Order of two Bloch levels at k = (0, 1, 0) in a base-centred orthorhombic lattice with space group Ama2

A particle in the infinite continuum has H = −∇² + V, with

V = 0.6 C₁ + 0.4 C₂ + 0.4 C₃
C₁ = cos y cos z
C₂ = sin x sin y sin z
C₃ = sin x sin 2y

The coordinates are the phases bᵢ·r of the conventional cell's reciprocal basis, so ∇² = ∂x² + 1.5∂y² + 2∂z², with energies in units of ħ²b₁²/2m. Reciprocal vectors G = (h, j, l) have integer entries with j + l even, and |G|² = h² + 1.5j² + 2l².

At Bloch vector k = (0, 1, 0), sector A is even under (x, y, z) → (−x + π, y, z), and odd under (x + π, −y, z). Sector B is even under (−x, −y, z) and (−x + π, y, z). Bound their lowest levels, E_A and E_B, and Δ = E_B − E_A.

Bounds are rounded outwards (lower ones down, upper ones up). Percentages, and bounds on Δ for this V, come from the printed numbers.

Term by term V ≥ −(0.6×1 + 0.4×1 + 0.4×1) = −1.4, and subdividing the cell proves V ≥ v = −0.922.

Sector A has symmetrized waves of kinetic energy 1.5, 2.5, 3, …, of which 13 are needed.

function | kinetic energy t | mean square
f₁ = sin y | 1.5 | 1/2
f₂ = sin x cos y | 2.5 | 1/4
f₃ = sin x sin z | 3 | 1/4
f₄ = sin x cos z | 3 | 1/4
f₅ = cos 2x sin y | 5.5 | 1/4
f₆ = sin 2y sin z | 8 | 1/4
f₇ = sin 2y cos z | 8 | 1/4
f₈ = sin x cos 2y sin z | 9 | 1/8
f₉ = sin x cos 2y cos z | 9 | 1/8
f₁₀ = cos 2x sin 2y sin z | 12 | 1/8
f₁₁ = sin 3y | 13.5 | 1/2
f₁₂ = sin x cos 3y | 14.5 | 1/4
f₁₃ = cos 2x sin 3y | 17.5 | 1/4

C₁f₁ = (1/2) f₇
C₂f₁ = (1/2) f₃ − (1/2) f₈
C₃f₁ = (1/2) f₂ − (1/2) f₁₂
Vf₁ = 0.2 f₂ + 0.2 f₃ + 0.3 f₇ − 0.2 f₈ − 0.2 f₁₂
C₁f₂ = (1/2) f₄ + (1/2) f₉
C₂f₂ = (1/4) f₆ − (1/4) f₁₀
C₃f₂ = (1/4) f₁ − (1/4) f₅ + (1/4) f₁₁ − (1/4) f₁₃
Vf₂ = 0.1 f₁ + 0.3 f₄ − 0.1 f₅ + 0.1 f₆ + 0.3 f₉ − 0.1 f₁₀ + 0.1 f₁₁ − 0.1 f₁₃

So f₁ has energy θ = 1.5, and squared couplings (after normalization) w₂ = 0.2²/2 = 0.02, w₃ = 0.2²/2 = 0.02, w₇ = 0.3²/2 = 0.045, w₈ = 0.2²/4 = 0.01 and w₁₂ = 0.2²/2 = 0.02. Orthogonal to f₁ and f₂, H ≥ t + v ≥ 3 − 0.922 = 2.078. So E = 1.435 is a lower bound if the Schur complement of H − E on f₁ and f₂ is nonnegative. Each other function lowers that by at most the product of its couplings over t + v − E, which leaves 1/2 × [[a, b], [b, c]], with
a = 0.065 − 0.02/0.643 − 0.045/5.643 − 0.01/6.643 − 0.02/12.143 ≥ 0.0227
c = 0.5325 − 0.045/0.643 − 0.005/3.143 − 0.005/5.643 − 0.0225/6.643 − 0.0025/9.643 − 0.01/11.143 − 0.005/15.143 ≥ 0.4551
b = 0.1
As a > 0 and ac ≥ b², E_A ≥ 1.435. From above, f₁ + u f₂ has energy (1.5 + 0.2 u + 1.25 u²)/(1 + 0.5 u²), and u = −0.2 gives E_A ≤ 1.481.

Sector B starts at t = 1.5, 2, 2, …, of which nine are needed.

function | t | mean square
g₁ = cos y | 1.5 | 1/2
g₂ = cos z | 2 | 1/2
g₃ = sin x sin y | 2.5 | 1/4
g₄ = cos 2y cos z | 8 | 1/4
g₅ = sin x sin 2y cos z | 9 | 1/8
g₆ = sin x sin 2y sin z | 9 | 1/8
g₇ = cos y cos 2z | 9.5 | 1/4
g₈ = sin x sin y sin 2z | 10.5 | 1/8
g₉ = sin x sin 3y | 14.5 | 1/4

C₁g₁ = (1/2) g₂ + (1/2) g₄
C₂g₁ = (1/2) g₆
C₃g₁ = (1/2) g₃ + (1/2) g₉
Vg₁ = 0.3 g₂ + 0.2 g₃ + 0.3 g₄ + 0.2 g₆ + 0.2 g₉
C₁g₂ = (1/2) g₁ + (1/2) g₇
C₂g₂ = (1/2) g₈
C₃g₂ = g₅
Vg₂ = 0.3 g₁ + 0.4 g₅ + 0.3 g₇ + 0.2 g₈

Here θ = 1.5, and w₂ = 0.3² = 0.09, w₃ = 0.2²/2 = 0.02, w₄ = 0.3²/2 = 0.045, w₆ = 0.2²/4 = 0.01 and w₉ = 0.2²/2 = 0.02. Keeping g₁ and g₂, with E = 1.077 below 2 − 0.922:
a = 0.423 − 0.02/0.501 − 0.045/6.001 − 0.01/7.001 − 0.02/12.501 ≥ 0.3725
c = 0.923 − 0.04/7.001 − 0.045/7.501 − 0.01/8.501 ≥ 0.9101
b = 0.3
As a > 0 and ac ≥ b², E_B ≥ 1.077. From above, g₁ + u g₂ has energy (1.5 + 0.6 u + 2 u²)/(1 + u²), and u = −0.47 gives E_B ≤ 1.360.

So far −0.404 ≤ Δ ≤ −0.075, which already puts B lower. Now let P project on a sector's n functions of least kinetic energy, listed above or not. Ritz's upper bound ignores the rest. Schur's lower bound keeps the couplings to them, but lowers V to −0.922 among them. Aronszajn's lowers W = V + 0.922 ≥ 0 to WP(PWP)⁻¹PW, and also bounds the second level, which Temple's inequality needs.

sector | n | Ritz (upper) | Schur | Aronszajn | Temple | (upper − best lower)/splitting | time
A | 1 | 1.50 | 1.36 | 1.37 | 0.84 | 107% | 3 ms
A | 4 | 1.467 | 1.454 | 1.454 | 1.377 | 11% | 3 ms
A | 9 | 1.4577 | 1.4558 | 1.4558 | 1.4339 | 1.6% | 2 ms
A | 21 | 1.4575 | 1.4558 | 1.4558 | 1.4356 | 1.4% | 3 ms
A | 47 | 1.4559799 | 1.4559774 | 1.4559775 | 1.4559150 | 0.0020% | 14 ms
B | 1 | 1.50 | 0.91 | 0.99 | no bound | 418% | 3 ms
B | 3 | 1.360 | 1.284 | 1.294 | 0.997 | 54% | 2 ms
B | 7 | 1.345 | 1.332 | 1.332 | 1.206 | 11% | 3 ms
B | 16 | 1.3354 | 1.3339 | 1.3339 | 1.3068 | 1.2% | 3 ms
B | 36 | 1.3340186 | 1.3340142 | 1.3340142 | 1.3338555 | 0.0036% | 5 ms
B | 81 | 1.33401442 | 1.33401439 | 1.33401439 | 1.33401267 | 2.5×10⁻⁵% | 11 ms

Hence −0.12196551 ≤ Δ ≤ −0.12196308, and B is lower. Among all the levels at this k (uncertified), E_A is band 2 and E_B is band 1.

First-order perturbation theory gives Δ = 0, missing the splitting. Second order gives 1.5 − 0.02/1 − 0.02/1.5 − 0.045/6.5 − 0.01/7.5 − 0.02/13 ≈ 1.45687 for A, which is provably too high, by about 0.73% of |Δ|. For B it gives 1.5 − 0.09/0.5 − 0.02/1 − 0.045/6.5 − 0.01/7.5 − 0.02/13 ≈ 1.29021, which is provably too low, by about 36% of |Δ|.

By Hellmann–Feynman, ⟨C⟩ is a level's slope in that term's amplitude. Every term has mean 0 in f₁ and g₁. The means in the converged states are uncertified, and the last column is proved.

term | mean in state A | in state B | Δ without the term
C₁ | −0.03 | −0.40 | [0.0120, 0.0121]
C₂ | −0.07 | −0.01 | [−0.135, −0.134]
C₃ | −0.11 | −0.09 | [−0.127, −0.126]

Removing C₁ reverses the order.